A donor in a prolate valley and a magnetic field

The masses along x, y and z are 1, 1 and 2. In effective atomic units H = ½(p_x + A_x)² + ½(p_y + A_y)² + 0.25p_z² − 1/r, with A = ½(−y, x, 0) for a field B = 1. Enclose E, the lowest level with L_z = m = −1 and even parity under z → −z, in the 3D continuum.

Bounds are rounded outwards (lower ones down, upper ones up). Gaps and percentages come from the printed numbers.

Without the attraction the spectrum starts at E₀ = 0.5, the lowest Landau level.

Lowering every inverse mass to 0.5 and dropping the harmonic term leaves a Coulomb level with n = 2, so E ≥ −1/(2·0.5·2²) − 0.5 ≥ −0.7500. The kinetic energy contains 0.25(p_x² + p_y² + p_z²) and 0.25(p_x² + p_y²). Each can take part of the charge, as a Coulomb problem in 3 and 2 dimensions with n ≥ 2 and 3/2. Shares in the ratio 2 : 1.125 give E ≥ −1/6.25 − 0.5 ≥ −0.6600. From above, the trial function r e^(−λr) with nℓ = 2p has ⟨H⟩ = 0.45λ² − 0.5λ − 0.5 + 0.75/λ², and λ = 1.3 gives E ≤ 0.0543.

To prove E ≥ ε, show that H − ε has no negative eigenvalue. For a share t of the kinetic energy, write H − ε = [t(p² + λ²)/2 − 1/r] + W. The bracket is diagonal in the Sturmians, which are Coulomb functions with the common exponent λ and ⟨1/r⟩ = 1. Its entries are tλn − 1, with n = radial nodes + ℓ + 1, so only the first few are negative. W is a sum of squares ‖Xψ‖². Projecting each Xψ on a few Sturmians can only lower it, and leaves a finite matrix (Bazley–Fox).

Take t = 0.5, λ = 0.63 and ε = −0.0993, so that W = 0.25|p_x − ip_y − ½i(x − iy)|² + 0.0625(x² + y²) + 0.000075 in this sector, where |X|² means X†X. Drop the last term, which is positive. Let c₁ to c₈ be ψ's coefficients on (nℓ) = 2p, 3p, 4p, 4f, 5p, 5f, 6p, 6f. The bracket is nonnegative on all others, and on these it gives
  −0.37c₁² − 0.055c₂² + 0.26c₃² + 0.26c₄² + 0.575c₅² + 0.575c₆² + 0.89c₇² + 0.89c₈².
Projected on n ≤ 4, the term in |p_x − ip_y − ½i(x − iy)|² adds
  1.652(c₁ − 2.188c₂ + 1.828c₃ − 0.8901c₄ − 0.6452c₅ + 0.4015c₆ + 0.08120c₇ − 0.05316c₈)²
  + 1.975(c₂ − 2.855c₃ + 0.3266c₄ + 2.294c₅ − 1.030c₆ − 0.5461c₇ + 0.3575c₈)².
The term in x² + y² adds
  2.999(c₁ − (3/2)c₂ + (3√10/10)c₃ − (2√15/15)c₄ − (√5/10)c₅ + (√30/30)c₆)²
  + 5.249(c₂ − (3√10/5)c₃ + (8√15/105)c₄ + (3√5/5)c₅ − 0.5738c₆ − (2√35/35)c₇ + (2√15/35)c₈)²
  + 2.749(c₃ − (25√2/22)c₅ + (2√14/11)c₇)²
  + 3.142(c₄ − (29√2/44)c₆ + (3/11)c₈)²
  + 0.3977(c₅ − (2√7/7)c₇)²
  + 1.841(c₆ − (√2/3)c₈)².
The sum has the diagonal 4.28, 21.8, 46.2, 6.18, 28.8, 9.34, 3.59, 2.05. Eliminating c₈ down to c₁ gives the pivots 2.05, 3.29, 4.35, 7.55, 3.02, 5.14, 2.12, 0.021. With no negative pivots, E ≥ −0.0993.

Now every square is projected on n ≤ N + 1. The upper bound is Rayleigh–Ritz's on n ≤ N, with its own λ, and both are checked in interval arithmetic.
N | functions | λ | t | lower | upper | gap/binding | seconds, given λ
2 | 1 | 1.9 | 0.18 | −0.025 | 0.055 | 0.16 | 0.06
3 | 2 | 2 | 0.169 | −0.0074 | 0.010 | 0.035 | 0.07
4 | 4 | 1.8 | 0.19 | −0.0057 | 0.0013 | 0.014 | 0.06
6 | 9 | 2.5 | 0.12 | −0.004399 | −0.00374 | 0.0013 | 0.06
8 | 16 | 2.5 | 0.12 | −0.004320 | −0.004257 | 1.2e-4 | 0.06
11 | 30 | 3 | 0.091 | −0.0043025 | −0.00429947 | 6.0e-6 | 0.06
15 | 56 | 4 | 0.056 | −0.00430036 | −0.00430005 | 6.1e-7 | 0.06
The binding energy obeys 0.50430005 ≤ E₀ − E ≤ 0.50430036, and relative gaps use its lower end. The earlier lower bounds fall short of the best upper one by 148% (heaviest mass), 130% (split charge) and 19% (the worked projection).

At N = 8 and ε = −0.004320, W = 0.44|p_x − ip_y − ½i(x − iy)|² + 0.015(x² + y²) + 0.19p_z² + 0.00932. Without the term in |p_x − ip_y − ½i(x − iy)|², the bound is −0.36; without x² + y², the bound is −0.054; without p_z², the bound is −0.083.

Keeping only the lowest angular momenta (up to max ℓ + 1 in the projections), at N = 8 and the same λ, with t searched afresh:
max ℓ | its weight in ψ at N = 15 (uncertified) | lower | upper
1 | 0.9931 | −0.0057 | −0.0011
3 | 0.0065 | −0.004391 | −0.00394
5 | 3.7e-4 | −0.004322 | −0.004249

The best Ritz function's moments (uncertified), with the first trial's in brackets, are ⟨1/r⟩ ≈ 0.604 (0.650), ⟨x² + y²⟩ ≈ 3.19 (3.55), ⟨z²⟩ ≈ 1.04 (0.888), ⟨p_x² + p_y²⟩ ≈ 1.27 (1.35) and ⟨p_z²⟩ ≈ 0.257 (0.338).

Other levels, bounded the same way:
sector | level | lower | upper | level − E ≥ | ≤
m = 0, even in z | 1 | −0.47865 | −0.47858 | −0.47435 | −0.47427
m = 0, odd in z | 1 | 0.12707 | 0.12708 | 0.13137 | 0.13139
m = −1, odd in z | 1 | 0.22432 | 0.22433 | 0.22862 | 0.22864

The sector's lowest level of H + gp_z² is concave in g, and its slope is the mean ⟨p_z²⟩. So the chords between lower bounds at ±g and E ≤ −0.00430005 enclose that mean.
g | lower at g | lower at −g | mean ≥ | ≤
0.07 | 0.01198717 | −0.02470376 | 0.232 | 0.292
0.007 | −0.00251847 | −0.00612218 | 0.2545 | 0.2604
0.0008 | −0.00409473 | −0.00450651 | 0.2566 | 0.2581